Temple's inequality by Wick ordering in two dimensions

(a) A particle in two dimensions has H = −∇² + V with V = x⁴/5 + x²y²/4 + 4y² (ħ²/2m = 1). E₀ is its lowest energy. Enclose E₀ from the mean and variance of H in a Gaussian.
(b) As in (a), with V = x⁴/5 + x²y²/4 + x² + 4y².
(c) As in (a), with V = x⁴/5 + x²y²/4 + 4x² + 4y².

Bounds are rounded outwards (lower ones down, upper ones up), and energy variances are rounded up. Gaps and percentages come from the rounded numbers as printed.

(a) The ground state is unchanged by every reversal of coordinates that keeps V; let E₁ be the next such level. With V₀ = x² + 4y²,
  V − V₀ = (1/5)(x² − 5/2)² + x²y²/4 − 5/4
V₀'s first such excited state is the one that grows as x² times its Gaussian, at 1 + 2 + 2 + 2 = 7, so E₁ ≥ 7 − 5/4 = 23/4 = ρ. If E₁ ≥ ρ, then (H − E₀)(H − ρ) ≥ 0, so a state of mean energy η < ρ and variance σ² gives Temple's bounds η − σ²/(ρ − η) ≤ E₀ ≤ η.

If a Gaussian φ² gives x the variance α, the Wick powers :x²: = x² − α, :x³: = x³ − 3αx and :x⁴: = x⁴ − 6αx² + 3α² are orthogonal, with ⟨(:xⁿ:)²⟩ = n!αⁿ. Mixed powers are their products. In them, the constant term of Hφ/φ is η and the rest gives σ².

Take φ = e^(−x²/2 − y²), with variances (1/2, 1/4). Then
  Hφ/φ = x⁴/5 + x²y²/4 − x² + 3
    = (1/5):x⁴: + (1/4):x²y²: − (27/80):x²: + (1/8):y²: + 429/160
  σ² = (1/5)²(3/2) + (1/4)²(1/16) + (27/80)²(1/2) + (1/8)²(1/8) ≤ 0.123
with 49% of that from :x⁴:. So η = 429/160 and E₀ ≥ 429/160 − 0.123/(23/4 − 429/160) > 2.641.

So 2.641 ≤ E₀ ≤ 2.682, a gap of 1.5% of the zero-point energy. Numerically (uncertified) E₀ ≈ 2.6574. On the same scale the lower bound misses it by 0.62%, and the upper by 0.93%.

(b) With V₀ = 9x²/4 + 4y²,
  V − V₀ = (1/5)(x² − 25/8)² + x²y²/4 − 125/64
V₀'s first such excited state is the one that grows as x² times its Gaussian, at 3/2 + 2 + 3 + 3 = 19/2, so E₁ ≥ 19/2 − 125/64 > 15/2 = ρ.

Take φ = e^(−3x²/4 − y²), with variances (1/3, 1/4). Then
  Hφ/φ = x⁴/5 + x²y²/4 − 5x²/4 + 7/2
    = (1/5):x⁴: + (1/4):x²y²: − (63/80):x²: + (1/12):y²: + 761/240
  σ² = (1/5)²(8/27) + (1/4)²(1/36) + (63/80)²(2/9) + (1/12)²(1/8) ≤ 0.153
with 90% of that from :x²:. So η = 761/240 and E₀ ≥ 761/240 − 0.153/(15/2 − 761/240) > 3.1354.

Take φ = e^(−5x²/8 − y²), with variances (2/5, 1/4). Then
  Hφ/φ = x⁴/5 + x²y²/4 − 9x²/16 + 13/4
    = (1/5):x⁴: + (1/4):x²y²: − (1/50):x²: + (1/10):y²: + 1573/500
  σ² = (1/5)²(384/625) + (1/4)²(1/25) + (1/50)²(8/25) + (1/10)²(1/8) ≤ 0.0285
with 86% of that from :x⁴:. So η = 1573/500 and E₀ ≥ 1573/500 − 0.0285/(15/2 − 1573/500) > 3.1394.

So 3.1394 ≤ E₀ ≤ 3.1460, a gap of 0.21% of the zero-point energy. Numerically (uncertified) E₀ ≈ 3.14351. On the same scale the lower bounds 3.1354 and 3.1394 miss it by 0.26% and 0.13%, and the upper bounds 3.1709 and 3.1460 by 0.87% and 0.079%.

(c) With V₀ = 4x² + 4y²,
  V − V₀ = x⁴/5 + x²y²/4
V₀'s first such excited state is the one that grows as x² times its Gaussian, at 2 + 2 + 4 + 4 = 12, so E₁ ≥ 12 = ρ.

Take φ = e^(−x² − y²), with variances (1/4, 1/4). Then
  Hφ/φ = x⁴/5 + x²y²/4 + 4
    = (1/5):x⁴: + (1/4):x²y²: + (29/80):x²: + (1/16):y²: + 1297/320
  σ² = (1/5)²(3/32) + (1/4)²(1/64) + (29/80)²(1/8) + (1/16)²(1/8) ≤ 0.0217
with 76% of that from :x²:. So η = 1297/320 and E₀ ≥ 1297/320 − 0.0217/(12 − 1297/320) > 4.05039.

Take φ = e^(−21x²/20 − y²), with variances (5/21, 1/4). Then
  Hφ/φ = x⁴/5 + x²y²/4 − 41x²/100 + 41/10
    = (1/5):x⁴: + (1/4):x²y²: − (173/2800):x²: + (5/84):y²: + 15881/3920
  σ² = (1/5)²(5000/64827) + (1/4)²(25/1764) + (173/2800)²(50/441) + (5/84)²(1/8) ≤ 0.00485
with 64% of that from :x⁴:. So η = 15881/3920 and E₀ ≥ 15881/3920 − 0.00485/(12 − 15881/3920) > 4.05066.

So 4.05066 ≤ E₀ ≤ 4.05128, a gap of 0.015% of the zero-point energy. Numerically (uncertified) E₀ ≈ 4.050937. On the same scale the lower bounds 4.05039 and 4.05066 miss it by 0.014% and under 0.01%, and the upper bounds 4.05313 and 4.05128 by 0.054% and under 0.01%.